Weighted clusters for the spin-1/2 XY model on the ruby lattice, J = (−1, −1), Δ = 0

Spins 1/2 sit on the infinite ruby lattice (3.4.6.4). Its 2D cell has six sites (A1 to A6), and A4(0,1) is A4 shifted by (0,1) cells. Each cell's twelve bonds form two symmetry classes:
class 1, J₁ = −1: A1–A3, A1–A6, A2–A4, A2–A5, A3–A6, A4–A5 (making triangles)
class 2, J₂ = −1: A1–A2, A1–A4(0,1), A2–A3(−1,0), A3–A5(0,1), A4–A6(−1,0), A5–A6 (making hexagons)
H = Σ J (SˣᵢSˣⱼ + SʸᵢSʸⱼ + Δ SᶻᵢSᶻⱼ) counts each bond once, with Δ = 0 and ħ = 1. Bound the ground-state energy per site, e.

Bounds are rounded outwards (lower ones down, upper ones up). Unless stated otherwise, gaps and percentages come from the printed numbers.

Let t₁, t₂ be the means of ⟨SˣSˣ + SʸSʸ⟩ over each class and z₁, z₂ those of ⟨SᶻSᶻ⟩ over each class. Then e = −t₁ − t₂. One bond splits by its total Sᶻ, with levels −0.5, 0.5, 0. Term by term, e ≥ −2 × 0.5 = −1.0000.

Any state bounds e from above. These repeat a unit along the given cell vectors, perhaps with commuting or disjoint gates on top, so that interval arithmetic can evaluate them on the infinite lattice.
optimized unit | repeated by | e ≤
six unentangled spins | (1,0) (0,1) | −0.5 + 10⁻⁶
six spins with 12 commuting gates exp(−iθSᶻSᶻ), one a bond, in local axes | (1,0) (0,1) | −0.5430
two 12-site clusters | (2,−2) (1,1) | −0.5374
one 12-site cluster joined by three 4-site gates | (1,0) (1,−2) | −0.5480

For Anderson's cluster bound, spread one cell's total couplings, −6 for t₁, −6 for t₂, 0 for z₁ and 0 for z₂, over the matching terms in a cluster, to make an operator W. Averaged over its symmetry copies, ⟨W⟩ = 6e in the ground state, so e ≥ λ/6 for its lowest eigenvalue λ. The weights can be tuned, and other terms added with weights that cancel over equivalent places, since neither changes that average. These are six of 50 clusters tried with tuned weights, each the best trade-off of bound and simplicity in its size range, except V, picked as a weaker contrast:
I, A1 with its four neighbours: A1, A3, A6, A2, A4(0,1)
II, a class-2 bond with its six neighbours: A1, A2, A5, A6, A3, A4, A3(−1,0), A4(0,1)
III, a square with its six neighbours: A1, A2, A5, A6, A3, A4, A3(−1,0), A3(0,−1), A4(1,0), A4(0,1)
IV, a class-1 triangle with its six neighbours and three further sites: A1, A3, A6, A2, A5, A2(1,0), A4(1,0), A4(0,1), A5(0,1), A4, A2(0,1), A5(1,0)
V, a square with four of its six neighbours and four further sites: A1, A2, A5, A6, A3(−1,0), A3(0,−1), A4(1,0), A4(0,1), A1(1,−1), A2(1,−1), A5(−1,1), A6(−1,1)
VI, a square with its six neighbours and four further sites: A1, A2, A5, A6, A3, A4, A3(−1,0), A3(0,−1), A4(1,0), A4(0,1), A1(0,−1), A2(1,0), A5(0,1), A6(−1,0)

The table has certified lower bounds on e, with the number of free weights in brackets. The gap is from a row's best bound to the best trial state's energy, relative to that energy's magnitude, 0.5480.
cluster | sites | bonds by class | equal weights | tuned weights | added pair terms | added four-site terms | gap | seconds
I | 5 | 3+2 | −0.6295 | −0.6105 (2) | none free | none free | 11% | 0.1
II | 8 | 6+4 | −0.6096 | −0.5876 (8) | −0.5859 (14) | −0.5852 (70) | 6.8% | 1
III | 10 | 6+6 | −0.5924 | −0.5791 (4) | −0.5773 (8) | not run | 5.3% | 0.8
IV | 12 | 12+6 | −0.5933 | −0.5745 (4) | −0.5731 (6) | not run | 4.6% | 1
V | 12 | 2+12 | −0.7086 | −0.6276 (6) | −0.6199 (12) | not run | 13% | 2
VI | 14 | 10+10 | −0.5934 | −0.5694 (8) | −0.5671 (24) | not run | 3.5% | 6
On VI, tuned weights close 53% of the gap from −0.5934 and added pair terms 5.1%. The 10 sites of III beat the 12 of V by 0.0426.

Number the sites of VI from 1 to 14. Each row's terms share its weight evenly.
for | terms | equal weight | mean in a ground state of that W | tuned weight
t₁ | 1–4, 2–3 | −1.2 | 0.279 | −1.57
t₁ | 1–5, 2–6, 3–6, 4–5 | −2.4 | 0.282 | −4.97
t₁ | 7–14, 8–11, 9–12, 10–13 | −2.4 | 0.369 | 0.54
t₂ | 1–2, 3–4 | −1.2 | 0.259 | −3.12
t₂ | 1–10, 2–7, 3–8, 4–9 | −2.4 | 0.284 | −1.69
t₂ | 5–12, 5–13, 6–11, 6–14 | −2.4 | 0.280 | −1.19
z₁ | 1–4, 2–3 | 0 | −0.043 | 0.65
z₁ | 1–5, 2–6, 3–6, 4–5 | 0 | −0.047 | −1.41
z₁ | 7–14, 8–11, 9–12, 10–13 | 0 | −0.126 | 0.76
z₂ | 1–2, 3–4 | 0 | −0.042 | −1.13
z₂ | 1–10, 2–7, 3–8, 4–9 | 0 | −0.061 | 0.54
z₂ | 5–12, 5–13, 6–11, 6–14 | 0 | −0.059 | 0.59
Equal weights let t₁ be 0.279 on 1–4 but 0.369 on the equivalent 7–14. Tuning gives these two terms the weights −0.79 and 0.14, and both means become 0.290 in a mixture of the tuned W's lowest states. For total Sᶻ = 0, 1, 2, 3, 4, W's lowest levels are −3.4162, −3.3976, −3.3242, −3.1829, −2.9368, and no other sector goes below the least of them. With these rounded weights, interval Cholesky factorization proves W ≥ −3.4162, so e ≥ −0.5694.

That optimum still tells apart operators that the lattice makes equivalent. Added terms equalize the sets (a), (b) and (c) in turn, each the best of up to four tried, using five of the 16 further free weights.
set | added terms | mean just before its turn | weight
(a) | SˣSˣ + SʸSʸ on 1–8, 2–9, 3–10, 4–7 | 0.234 | −0.37
(a) | SˣSˣ + SʸSʸ on 1–14, 2–13, 3–12, 4–11 | 0.228 | −0.54
(a) | SˣSˣ + SʸSʸ on 7–11, 8–14, 9–13, 10–12 | 0.264 | 0.91
(b) | SˣSˣ + SʸSʸ on 1–11, 2–12, 3–13, 4–14 | 0.231 | −0.08
(b) | SˣSˣ + SʸSʸ on 7–8, 9–10 | 0.268 | 0.08
(c) | Sᶻ₁Sᶻ₈, Sᶻ₂Sᶻ₉, Sᶻ₄Sᶻ₇, Sᶻ₃Sᶻ₁₀ | −0.005 | −0.26
(c) | Sᶻ₁Sᶻ₁₄, Sᶻ₂Sᶻ₁₃, Sᶻ₄Sᶻ₁₁, Sᶻ₃Sᶻ₁₂ | −0.007 | −0.35
(c) | Sᶻ₈Sᶻ₁₄, Sᶻ₉Sᶻ₁₃, Sᶻ₇Sᶻ₁₁, Sᶻ₁₀Sᶻ₁₂ | 0.002 | 0.61
The twelve earlier weights are now −1.92, −4.15, 0.07, −2.82, −1.98, −1.2, 0.44, −0.53, 0.09, −0.62, 0.3, 0.32. With this rounding, W ≥ −3.4054, so e ≥ −0.5676, a gain of 0.0018. With unrounded weights, the three steps bring 36.4%, 39.1% and 24.5% of the gain. The table's −0.5671 comes from a separate certificate, with all 24 free weights tuned to seven decimals.

The best lower bound is the table's entry for VI with added pair terms, whose certificate isn't printed. So −0.5671 ≤ e ≤ −0.5480, which is 0.0480 to 0.0671 below the unentangled state's −0.5. Quantum Monte Carlo on 864 sites at temperature 1/40 gives an uncertified −0.5524 ± 0.0001, 77% of the way from the lower bound to the upper.
uncertified mean | optimum of cluster VI | best trial state | difference × coefficient in e
t₁ | 0.2881 | 0.2821 | 0.0060
t₂ | 0.2789 | 0.2659 | 0.0130
z₁ | −0.0476 | −0.0432 | 0.0000
z₂ | −0.0453 | −0.0398 | 0.0000
The last column adds up to 0.0190, which differs from cluster VI's gap of 0.0191 owing to rounding.

Retuning cluster IV, without added terms, at other values of Δ gives these bounds, beside its uncertified means:
Δ | e ≥ | t₁ | t₂ | z₁ | z₂
−0.6 | −0.6431 | 0.28 | 0.29 | −0.06 | −0.08
−0.4 | −0.6179 | 0.28 | 0.29 | −0.05 | −0.07
−0.2 | −0.5951 | 0.28 | 0.29 | −0.05 | −0.06
0.2 | −0.5556 | 0.29 | 0.29 | −0.04 | −0.05
0.4 | −0.5385 | 0.28 | 0.29 | −0.04 | −0.04
0.8 | −0.5105 | 0.28 | 0.28 | −0.03 | −0.03
Used as a trial state at another Δ, the original ground state has energy e + (−z₁ − z₂)(Δ), which can't be below that row's bound. Since e ≤ −0.5480, Δ = 0.8 gives z₁ + z₂ ≤ (−0.5105 + 0.5480)/(−0.8) ≤ −0.046 and Δ = −0.6 gives z₁ + z₂ ≥ (−0.6431 + 0.5480)/0.6 ≥ −0.159.